Bound states of a waveguide link with two leads

· · A · · · · ·
· · B C · · · ·
· · D E F · · ·
· G H I J K · ↑
· L · M N O P Q
R S · T U V · ·
· · · ↓ · · · ·

The lettered columns are 2, 3, 3, 3, 3, 2, 2 and 3 wide, and the rows, from the top, 2, 3, 2, 2, 3 and 2 high. Each arrow continues its row or column to infinity. With hard walls, bound the eigenvalues λₙ of −∇² below the continuum.

Bounds are rounded outwards (lower ones down, upper ones up). Gaps and binding energies come from the printed numbers.

The leads are 3 wide, so the continuum's edge is π²/9 = 1.096623. Hersch's method gives each shared border its own number p, and adds p∫ψ² over that border to the energy on one side and −p∫ψ² on the other, which changes nothing in total. Each piece then separates into intervals with these Robin coefficients at their ends (∞ at walls), and λ₁ is at least the lowest piece's level. The table gives each interval's two coefficients and its ground state, with rounded constants and coordinates measured within the piece, and adds up the exact levels, each rounded down.

piece | x ends: ground state | y ends: ground state | level ≥
A | (∞, ∞): sin(πx/3) | (−0.97, ∞): sinh(0.923(2−y)) | 1.096 − 0.852 = 0.244
B | (∞, −0.11): sin(0.442x) | (−0.2, 0.97): sin(0.187(3−y) + 0.19) | 0.195 + 0.035 = 0.230
C | (0.11, ∞): sin(0.586(3−x)) | (−0.43, ∞): sinh(0.320(3−y)) | 0.342 − 0.103 = 0.239
D | (∞, −0.22): sin(0.325x) | (0.07, 0.2): cos(0.354y − 0.20) | 0.105 + 0.125 = 0.230
E | (0.22, 0.22): cos(0.363x − 0.54) | (−0.1, 0.43): cos(0.315y + 0.31) | 0.131 + 0.099 = 0.230
F | (−0.22, ∞): sin(0.325(3−x)) | (−0.41, ∞): sin(0.361(2−y)) | 0.105 + 0.130 = 0.235
G | (∞, −1.02): sinh(1.02x) | (0.93, ∞): sin(1.13(2−y)) | −1.032 + 1.276 = 0.244
H | (1.02, −0.57): sinh(0.558x + 0.61) | (∞, −0.07): sin(0.738y) | −0.312 + 0.544 = 0.232
I | (0.57, 0.01): sin(0.350x + 0.55) | (0.13, 0.1): cos(0.332y − 0.37) | 0.122 + 0.110 = 0.232
J | (−0.01, 0.54): sin(0.330(3−x) + 0.55) | (−0.06, 0.41): cos(0.348y + 0.17) | 0.109 + 0.121 = 0.230
K | (−0.54, ∞): sinh(0.247(2−x)) | (−0.28, ∞): sin(0.550(2−y)) | −0.061 + 0.302 = 0.241
L | (∞, ∞): sin(πx/3) | (0.81, −0.93): cosh(0.930y + 1.3) | 1.096 − 0.866 = 0.230
M | (∞, −0.09): sin(0.459x) | (0.34, −0.13): sin(0.146y + 0.41) | 0.210 + 0.021 = 0.231
N | (0.09, 0.31): cos(0.336x − 0.26) | (0.4, 0.06): cos(0.344y − 0.86) | 0.112 + 0.118 = 0.230
O | (−0.31, 0.92): sin(0.119(2−x) + 0.13) | (0.55, 0.28): cos(0.468y − 0.87) | 0.014 + 0.219 = 0.233
P | (−0.92, 0.67): cosh(0.927(2−x) + 0.91) | (∞, ∞): sin(πy/3) | −0.860 + 1.096 = 0.236
Q | (−0.67, ∞): sinh(0.642(3−x)) | (∞, 0.93): sin(0.809y) | −0.413 + 0.653 = 0.240
R | (∞, −1.5): sinh(1.49x) | (∞, ∞): sin(πy/2) | −2.228 + 2.467 = 0.239
S | (1.5, ∞): sin(0.872(3−x)) | (∞, −0.81): sinh(0.726y) | 0.759 − 0.527 = 0.232
T | (∞, −0.04): sin(0.497x) | (0.93, −0.34): sinh(0.123y + 0.13) | 0.246 − 0.016 = 0.230
U | (0.04, 0.27): cos(0.293x − 0.14) | (∞, −0.4): sin(0.380y) | 0.085 + 0.144 = 0.229
V | (−0.27, ∞): sin(0.561(2−x)) | (∞, −0.55): sinh(0.277y) | 0.314 − 0.077 = 0.237

The leads at Q and T, with p = −0.93, have π²/9 − 0.93² ≥ 0.231. So λ₁ ≥ 0.229.

Cutting off a lead 1.5 widths down with a Robin wall of coefficient κ leaves a tail that costs at least its threshold minus κ². So λₙ is at least the smaller of that and the cut region's n-th level, which finite elements bound by Lehmann–Goerisch. The same functions, with tails that decay at the rate κ, give upper bounds. Binding is the edge minus the upper bound.

n | κ | lower | upper | binding/edge | gap/binding
1 | 0.9168 | 0.255843 | 0.255846 | 76.7% | 0.00036%
2 | 0.8268 | 0.412864 | 0.412867 | 62.4% | 0.00044%
3 | 0.6576 | 0.664059 | 0.664063 | 39.4% | 0.00092%
4 | 0.6209 | 0.710979 | 0.710988 | 35.2% | 0.0023%
5 | 0.3684 | 0.960764 | 0.960823 | 12.4% | 0.043%
6 | 0.2449 | 1.03659 | 1.03662 | 5.47% | 0.050%

Neumann cuts at the arrows' tails leave level 7 at or above 1.097, so exactly six levels lie below the edge. The maps give the trial probabilities in percent (uncertified), with the sign of ψ, or ± where both signs matter.

n = 1, with under 1% in the leads:
 ·  · <1  ·  ·  ·  ·  ·
 ·  ·  1  1  ·  ·  ·  ·
 ·  ·  2  8  3  ·  ·  ·
 · <1  1 14 15  1  ·  ·
 · <1  · 14 28  5 <1 <1
<1 <1  ·  2  4  1  ·  ·

n = 2, with under 1% in the leads:
  ·   ·  <1   ·   ·   ·   ·   ·
  ·   · +12 +12   ·   ·   ·   ·
  ·   · +15 +21  +1   ·   ·   ·
  ·  <1  +5  +7  ±1  −1   ·   ·
  ·  <1   ·  −2 −13  −5  <1  <1
 <1  <1   ·  −1  −3  −1   ·   ·

n = 3, with under 1% in the leads:
  ·   ·  +1   ·   ·   ·   ·   ·
  ·   · +14  +7   ·   ·   ·   ·
  ·   ·  +6  ±4  −4   ·   ·   ·
  ·  <1  <1 −14  −9  <1   ·   ·
  ·  <1   ·  −6 ±12 +13  +2  <1
 <1  <1   ·  <1  +5  +3   ·   ·

n = 4, with 2% in the leads:
  ·   ·  <1   ·   ·   ·   ·   ·
  ·   ·  +1  <1   ·   ·   ·   ·
  ·   ·  +1  −1  −3   ·   ·   ·
  ·  <1  <1  ±1 −13  −4   ·   ·
  ·  <1   · +24 ±13 −11  −2  <1
 <1  <1   · +18  +6  <1   ·   ·

n = 5, with 1% in the leads:
  ·   ·  +2   ·   ·   ·   ·   ·
  ·   · +22 +10   ·   ·   ·   ·
  ·   ·  −6  −5  +2   ·   ·   ·
  ·  <1 −10 −11  +8  <1   ·   ·
  ·  <1   ·  ±1  ±5  −5  −4  −4
 <1  <1   ·  <1  −2  −2   ·   ·

n = 6, with 32% in the leads:
  ·   ·  <1   ·   ·   ·   ·   ·
  ·   ·  +2  +1   ·   ·   ·   ·
  ·   ·  −2  ±1  <1   ·   ·   ·
  ·  <1  −2  ±1  <1  <1   ·   ·
  ·  <1   ·  +1  −2  ±1 +12 +41
 <1  <1   ·  +1  −1  <1   ·   ·